Diffusion coefficient of an exclusion process whose hops depend on four neighbours

Each site of an infinite chain is empty (0) or holds a particle (1). Strings of adjacent sites change at these rates:
001000 ⇌ 000100: 2 both ways
001001 ⇌ 000101: 2 both ways
001010 ⇌ 000110: 1 both ways
011000 ⇌ 010100: 1 both ways
011001 ⇌ 010101: 1 both ways
011011 ⇌ 010111: 1 both ways
101000 ⇌ 100100: 2 both ways
101001 ⇌ 100101: 2 both ways
101010 ⇌ 100110: 1 both ways
111010 ⇌ 110110: 1 both ways
111011 ⇌ 110111: 1 both ways
In equilibrium the sites are independent, and 0, 1 have probabilities 2/3, 1/3. Particles are conserved, so there is no gap: if nothing else is conserved, hydrodynamics predicts that a wave of small wave number k relaxes at the rate Dk². Bound the Green–Kubo coefficient D.

Bounds are rounded outwards (lower ones down, upper ones up). Percentages come from the printed bounds, and the one after “at least” is rounded down.

The density is 1/3, and the particle number's variance per site is χ = 2/9. By the Varadhan–Spohn formula, Dχ is the infimum of ΣPc(d + δG)². The sum is over the forward moves, of probability P, rate c and particle displacement d, and δG is the change in any weighted count G of local patterns. G = 0 gives Dχ ≤ (32/729)(2) + (16/729)(2) + (16/729) + (16/729) + (8/729) + (4/729) + (16/729)(2) + (8/729)(2) + (8/729) + (4/729) + (2/729) = 202/729, so D ≤ 101/81.

Upper bounds. Let N count a pattern, with * for any site. Scaling one count optimally removes b²/A, where b = ΣPc·d·δG and A = ΣPc·δG². For G = N(1*111) − N(111*1), the flux Pc, in units of 1/19683, splits by (d, δG) as (1, 0): 4990, (1, 1): 448, (1, 2): 16. The distinct gains from a pattern of up to 5 sites that contains no 0, alone or less its mirror image:
G | b | A | D ≤
N(1*11) | 40/2187 | 272/6561 | 1.211
N(1**11) | 40/6561 | 0.07275 | 1.245
N(1*111) | 80/6561 | 320/19683 | 1.206
N(1*11) − N(11*1) | 80/2187 | 176/2187 | 1.173
N(1**11) − N(11**1) | 80/6561 | 0.09402 | 1.240
N(1*111) − N(111*1) | 160/6561 | 512/19683 | 1.145
Together, N(1*111) − N(111*1), N(1*11) − N(11*1) and N(1**11) − N(11**1) have A = [[1536,1248,544], [1248,4752,−2064], [544,−2064,5552]]/59049 and b = (160/6561, 80/2187, 80/6561). The weights −A⁻¹b = (−0.509, −0.424, −90/379) remove b·A⁻¹b, and give D ≤ 1.109.

Lower bounds. Take other reversible rates a, of either sign, on the same moves, such that forward minus backward rates in a window equal h(window less its last site) − h(window less its first). Then ΣPa·δG = 0 for every G, and Cauchy–Schwarz gives Dχ ≥ (ΣPad)²/Σ(Pa²/c).
With each rule padded to 6 sites, take a = 1 for 001000→000100, 1 for 001001→000101, 1 for 001010→000110, 1 for 011000→010100, 1 for 011001→010101, −1 for 011011→010111, 1 for 101000→100100, 1 for 101001→100101, 1 for 101010→100110, −1 for 111010→110110, −2 for 111011→110111. Then h = [**1**] − [**111] + [*1*11] − [*111*] + [11*1*] − [111**], where brackets test a pattern. So Dχ ≥ (4/27)²/(100/729), and D ≥ 18/25.

Optimizing over all patterns, or all such rates, within a window:
sites | independent choices of a | D ≥ | D ≤ | seconds
2 | – | – | 1.247 | <0.01
3 | – | – | 1.247 | <0.01
4 | – | – | 1.173 | <0.01
5 | – | – | 1.109 | 0.01
6 | 1 | 0.7200 | 1.077 | 0.03
7 | – | – | 1.054 | 0.1
8 | 2 | 0.7576 | 1.038 | 0.6
10 | 10 | 0.8012 | – | 1

So 0.8012 ≤ D ≤ 1.038, a width of 23% of the upper bound. The uncorrelated estimate G = 0 is too high by at least 20%. With the same rates at other densities (a on 8 sites, G on 7):
density | bound from G = 0 | D ≥ | D ≤
1/19 | 1.890 | 1.859 | 1.887
1/7 | 1.685 | 1.587 | 1.652
3/5 | 0.8144 | 0.006727 | 0.4876
9/11 | 0.7676 | 0.4933 | 0.6271